Ten strictly correlated electrons in a dome-shaped dot

In the continuous plane, ten electrons have a density ρ ∝ (1 − r²/4) for r < 2. Pairs at distance d repel with w = 1/√(d² + 1). V is the least mean repulsion of any plan, a joint distribution of the 10 positions with density ρ.

Bounds on V are rounded outwards (lower ones down, upper ones up), and percentages come from the printed numbers.

A first bound uses only ∫r²ρ = 10·(4/3) = 40/3. As Σ_{i<j} d² = 10Σ|r_i|² − |Σr_i|², the mean d² of the 45 pairs is at most (2/9)·(40/3) ≈ 2.96, and since w is falling and convex in d², V is at least 45 times w at that d²: V ≥ 22.6.

Upper bounds. The mean number N(r) within r is 1, 2, … at r = 0.453, 0.650, 0.808, 0.950, 1.08, 1.21, 1.35, 1.49, 1.65. Cut ρ into 2000 thin annuli of equal weight, deal them into 200 equally likely configurations, optimize each one's angles and rotate it at random. Placing electrons at N(r) = t, 1 + t, 2 + t, … for 0 < t < 1 gives V ≤ 25.1677, the zigzag t, 2 − t, 2 + t, 4 − t, 4 + t, … gives 25.1486, and annealing the deal gives 25.1462 (7 s).

Lower bounds. Suppose w ≥ g = u(r) + u(r′) + Σ_{l≤L} K_l(r, r′) cos lθ at all radii and mutual angles θ, where each kernel K_l is positive semidefinite. Summed over all pairs and self-pairs, its term is a sum of squared multipole moments, which average at least those of ρ (zero for l > 0). So V ≥ 9∫ρu + ½∬ρρK₀ − ½Σ∫ρK_l(r, r). A semidefinite program finds g in 18 radial splines, and interval arithmetic checks it everywhere, lowering it slightly where needed. Gaps to the best plan are relative to its repulsion:
L | unknowns | V ≥ | gap | time | g at r = r′ = 1.1
0 | 171 | 19.9645 | 21% | 5 s | 0.414
1 | 342 | 23.9150 | 4.9% | 6 s | 0.539 + 0.165 cos θ
2 | 513 | 24.8451 | 1.2% | 6 s | 0.584 + 0.220 cos θ + 0.049 cos 2θ
3 | 684 | 25.0793 | 0.27% | 7 s | 0.601 + 0.242 cos θ + 0.067 cos 2θ + 0.016 cos 3θ
4 | 855 | 25.1318 | 0.057% | 9 s | 0.608 + 0.252 cos θ + 0.075 cos 2θ + 0.023 cos 3θ + 0.005 cos 4θ
6 | 1197 | 25.1409 | 0.021% | 12 s | 0.611 + 0.257 cos θ + 0.079 cos 2θ + 0.026 cos 3θ + 0.008 cos 4θ + 0.002 cos 5θ
8 | 1539 | 25.1411 | 0.020% | 13 s | 0.611 + 0.257 cos θ + 0.079 cos 2θ + 0.026 cos 3θ + 0.008 cos 4θ + 0.002 cos 5θ
Terms of g under 0.0005 in size are left out.

So 25.1411 ≤ V ≤ 25.1462. What follows is uncertified.

The bound's derivative approximates the Kantorovich potential v = δV/δρ; a trap −v would balance the repulsion. The last three columns are averages over the best plan, for an electron at r and for the count within r:
r | N(r) | ρ | v − v(1.9) | outward force | distance to nearest neighbour | count's variance
0.2 | 0.20 | 1.6 | 2.20 | 0.34 | 0.81 | 0.16
0.35 | 0.60 | 1.5 | 2.13 | 0.60 | 0.79 | 0.24
0.57 | 1.56 | 1.5 | 1.97 | 0.93 | 0.78 | 0.40
0.74 | 2.55 | 1.4 | 1.79 | 1.2 | 0.89 | 0.45
0.89 | 3.57 | 1.3 | 1.60 | 1.4 | 0.82 | 0.59
1 | 4.38 | 1.2 | 1.44 | 1.5 | 0.82 | 0.42
1.1 | 5.13 | 1.1 | 1.29 | 1.6 | 0.83 | 0.23
1.3 | 6.66 | 0.92 | 0.959 | 1.7 | 0.88 | 0.22
1.4 | 7.40 | 0.81 | 0.793 | 1.7 | 0.96 | 0.31
1.6 | 8.70 | 0.57 | 0.465 | 1.6 | 1.1 | 0.28
1.7 | 9.23 | 0.44 | 0.308 | 1.6 | 1.2 | 0.18
1.9 | 9.90 | 0.16 | 0 | 1.4 | 1.2 | 0.09

How closely the rounded series for g follow w at r = r′ = 1.1 (rounded and not yet lowered, they can slightly exceed it):
θ | w | L = 1 | L = 2 | L = 4 | L = 8
15° | 0.961 | 0.698 | 0.839 | 0.935 | 0.951
30° | 0.869 | 0.682 | 0.799 | 0.861 | 0.867
45° | 0.765 | 0.656 | 0.740 | 0.765 | 0.765
60° | 0.673 | 0.622 | 0.670 | 0.671 | 0.671
75° | 0.598 | 0.582 | 0.599 | 0.595 | 0.597
90° | 0.541 | 0.539 | 0.535 | 0.538 | 0.540
105° | 0.497 | 0.496 | 0.485 | 0.497 | 0.497
120° | 0.465 | 0.457 | 0.450 | 0.465 | 0.464
150° | 0.426 | 0.396 | 0.418 | 0.425 | 0.426
180° | 0.414 | 0.374 | 0.413 | 0.413 | 0.413

Each program's dual is a relaxed pair distribution. In any plan 10 + 2⟨Σ_{i<j} cos lθ⟩ is a mean square, but these distributions need to keep it nonnegative only for l ≤ L:
l | L = 1 | L = 2 | L = 4 | L = 8 | plan
1 | 0.3 | 0.1 | 0.1 | 0.1 | 0.1
2 | −74 | 1.3 | 0.4 | 0.3 | 0.2
3 | 37 | −64 | 3 | 4 | 4
4 | 81 | 46 | 1.3 | 1.1 | 0.5
5 | −31 | 19 | −31 | 0.8 | 0.5
6 | −43 | 61 | 58 | 8 | 5

Some of the plan's configurations, as radii and angles from the outermost, with their repulsion before rounding:
1.8 at 0°, 1.6 at 177°, 1.4 at 89°, 1.3 at 251°, 1.1 at 299°, 0.92 at 46°, 0.92 at 133°, 0.77 at 214°, 0.65 at 341°, 0.14 at 129°: repulsion 25.1
1.7 at 0°, 1.6 at 141°, 1.3 at 72°, 1.3 at 226°, 1.3 at 278°, 0.90 at 183°, 0.87 at 321°, 0.73 at 31°, 0.68 at 112°, 0.25 at 250°: repulsion 25.1
1.7 at 0°, 1.5 at 93°, 1.5 at 189°, 1.4 at 255°, 1.1 at 304°, 1.0 at 142°, 0.96 at 48°, 0.66 at 224°, 0.55 at 343°, 0.32 at 114°: repulsion 25.2
1.9 at 0°, 1.5 at 114°, 1.4 at 268°, 1.2 at 214°, 1.1 at 167°, 1.1 at 61°, 0.94 at 314°, 0.68 at 15°, 0.50 at 118°, 0.38 at 248°: repulsion 25.1
1.8 at 0°, 1.5 at 108°, 1.5 at 264°, 1.2 at 210°, 1.1 at 162°, 1.1 at 56°, 0.97 at 311°, 0.61 at 8°, 0.49 at 117°, 0.43 at 244°: repulsion 25.2